Lower bounds from smaller clusters, for α α p̄ K⁻ μ⁻

Five point charges move in continuous three-dimensional space, with H = Σ pᵢ²/2mᵢ + Σᵢ<ⱼ qᵢqⱼ/rᵢⱼ and ħ = 1. Particles 1 to 5 are α, α, p̄, K⁻, μ⁻, with charges +2, +2, −1, −1, −1 and masses 35.28, 35.28, 8.88, 4.672, 1 in muon masses, so that energies are in muonic hartree. Only Coulomb forces act, and nothing decays. E is the bottom of the spectrum, at zero total momentum, with identical particles symmetric in space. Labels such as 13 name groups of particles. Bound E by splitting H.

Bounds are rounded outwards (lower ones down, upper ones up). Gaps, and percentages of them, come from the printed numbers.

If H is split into pieces, E is at least the sum of their ground energies. An attraction −g/r with kinetic energy νk²/2, where the momentum k is conjugate to the separation, has the ground energy −g²/(2ν). An isolated pair has ν = 1/mᵢ + 1/mⱼ:
attracting pairs | g | ν | energy alone
13, 23 | 2 | 1/35.28 + 1/8.88 | −14.19
14, 24 | 2 | 1/35.28 + 1/4.672 | −8.251
15, 25 | 2 | 1/35.28 + 1 | −1.945

Drop the repulsions (12, 34, 35, 45) and divide each particle's kinetic energy equally among its attractions. Rounded down, the pairs get ν₁₃ = ν₂₃ = 0.06575; ν₁₄ = ν₂₄ = 0.1164; ν₁₅ = ν₂₅ = 0.5094, so E ≥ −½[2 × 4/0.06575 + 2 × 4/0.1164 + 2 × 4/0.5094] ≥ −103.054. Better, particle 1 gives all to 13; 2 gives all to 23; 3 gives 0.5 to 13 and 0.5 to 23; 4 gives 0.5 to 14 and 0.5 to 24; 5 gives 0.5 to 15 and 0.5 to 25. Then ν₁₃ = ν₂₃ = 0.08465; ν₁₄ = ν₂₄ = 0.1070; ν₁₅ = ν₂₅ = 0.5, and E ≥ −½[2 × 4/0.08465 + 2 × 4/0.1070 + 2 × 4/0.5] ≥ −92.637.

At zero total momentum p₁ can be eliminated, and any combination Σcₙpₙ with cⱼ − cᵢ = 1 (and c₁ = 0) is conjugate to the separation of i and j. A semidefinite program picks
k₁₃ = 0.443p₂ + p₃ + 0.27p₄ + 0.29p₅, ν₁₃ = 0.1043
k₁₄ = 0.229p₂ + 0.139p₃ + p₄ + 0.155p₅, ν₁₄ = 0.1451
k₁₅ = 0.018p₂ + 0.012p₃ + 0.012p₄ + p₅, ν₁₅ = 0.515
k₂₃ = −0.443p₂ + 0.557p₃ − 0.174p₄ − 0.154p₅, ν₂₃ = 0.1043
k₂₄ = −0.229p₂ − 0.09p₃ + 0.771p₄ − 0.075p₅, ν₂₄ = 0.1451
k₂₅ = −0.018p₂ − 0.006p₃ − 0.006p₄ + 0.982p₅, ν₂₅ = 0.515
To three decimals, Σνk² is 0.056p₂² + 0.141p₃² + 0.242p₄² + 1.027p₅² + 0.056p₂·p₃ + 0.057p₂·p₄ + 0.057p₂·p₅ + 0.056p₃·p₄ + 0.057p₃·p₅ + 0.056p₄·p₅, and twice the kinetic energy is 0.057p₂² + 0.141p₃² + 0.242p₄² + 1.028p₅² + 0.057p₂·p₃ + 0.057p₂·p₄ + 0.057p₂·p₅ + 0.057p₃·p₄ + 0.057p₃·p₅ + 0.057p₄·p₅. Unrounded, the latter minus the former is positive semidefinite. So E ≥ −½[2 × 4/0.1043 + 2 × 4/0.1451 + 2 × 4/0.515] ≥ −73.686.

A triple can also keep part of a repulsion. Each takes a positive part of the kinetic form, which fixes its three ν (rounded here, with their shares of the isolated values; the rest of each is spent in triples that lack that pair). Its energy is at least inf (hφ)/φ for its Hamiltonian h and any φ > 0 (Barta). Here log φ is a polynomial of 255 terms in compactified distances, and Bernstein expansions verify the infimum. With optimized shares:
134 (and likewise 234): potential −0.34/r₁₃ − 0.46/r₁₄ + 0.5/r₃₄, with ν₁₃ = 0.02413 (17%), ν₁₄ = 0.04417 (18%), ν₃₄ = 0.00305 (0.93%). Its pair 13 alone would have −2.395, and the triple is above −2.4285.
135 (and likewise 235): potential −0.12/r₁₃ − 0.56/r₁₅ + 0.5/r₃₅, with ν₁₃ = 0.007533 (5.3%), ν₁₅ = 0.159888 (16%), ν₃₅ = 0.098012 (8.8%). Its pair 15 alone would have −0.9807, and the triple is above −1.0412.
145 (and likewise 245): potential −0.18/r₁₄ − 0.58/r₁₅ + 0.5/r₄₅, with ν₁₄ = 0.01652 (6.8%), ν₁₅ = 0.16624 (16%), ν₄₅ = 0.11407 (9.4%). Its pair 15 alone would have −1.012, and the triple is above −1.0278.
123: potential −1.54/r₁₃ − 1.54/r₂₃ + 1.84/r₁₂, with ν₁₃ = 0.1076 (76%), ν₂₃ = 0.1076 (76%), ν₁₂ = 0.0031 (5.5%). Its pair 13 alone would have −11.02, and the triple is above −11.0841.
124: potential −1.36/r₁₄ − 1.36/r₂₄ + 1.68/r₁₂, with ν₁₄ = 0.1664 (69%), ν₂₄ = 0.1664 (69%), ν₁₂ < 0.0001. Its pair 14 alone would have −5.558, and the triple is above −5.5788.
125: potential −0.86/r₁₅ − 0.86/r₂₅ + 0.48/r₁₂, with ν₁₅ = 0.4389 (43%), ν₂₅ = 0.4389 (43%), ν₁₂ < 0.0001. Its pair 15 alone would have −0.8426, and the triple is above −1.5163.
So E ≥ −2 × 2.4285 − 2 × 1.0412 − 2 × 1.0278 − 11.0841 − 5.5788 − 1.5163 ≥ −27.175.

From above, 300 correlated Gaussians give E ≤ −23.021, in ball arithmetic. Relative to that energy:
pieces | E ≥ | gap | seconds
pairs, equal shares | −103.054 | 348% | –
pairs, tuned shares | −92.637 | 302% | –
pairs, mixed momenta | −73.686 | 220% | 0.04
triples | −27.175 | 18% | 150
Thus −27.175 ≤ E ≤ −23.021, from the row for triples. Triples close 92% of the gap that pairs leave.

The rest is uncertified. The triples' own trial energies add up to −26.842, so up to about 8.0% of their gap comes from bounding them, and the rest from the splitting. With the repulsions dropped, the best triples would give about −70.4. In the Gaussian state the repulsion is 1.82 (12), 0.455 (34), 0.775 (35) and 0.827 (45), or 7.7% of the pairs' gap of 50.665. Each triple's mean in that state exceeds its bound. The last column is the loss, relative to |E|, of the best splitting without that triple and its copies.
triple | mean | excess, over all copies | loss without it
134 (×2) | −2.1970 | 0.4630 | 8.8%
135 (×2) | −0.4313 | 1.2198 | 3.1%
145 (×2) | −0.2966 | 1.4624 | 2.6%
123 | −10.8438 | 0.2403 | 68%
124 | −5.4061 | 0.1727 | 39%
125 | −0.9216 | 0.5947 | 4.4%

The relaxations' optimal ⟨1/r⟩, beside the Gaussian state's:
pairs | coupling | pairs' optimum | triples' optimum | Gaussians
12 | +4 | dropped | 1.7 | 0.455
13, 23 | −2 | 19.2 | 8.1 | 7.32
14, 24 | −2 | 13.8 | 5.1 | 4.34
15, 25 | −2 | 3.88 | 2.2 | 0.817
34 | +1 | dropped | 0.71 | 0.455
35 | +1 | dropped | 0.50 | 0.775
45 | +1 | dropped | 0.33 | 0.827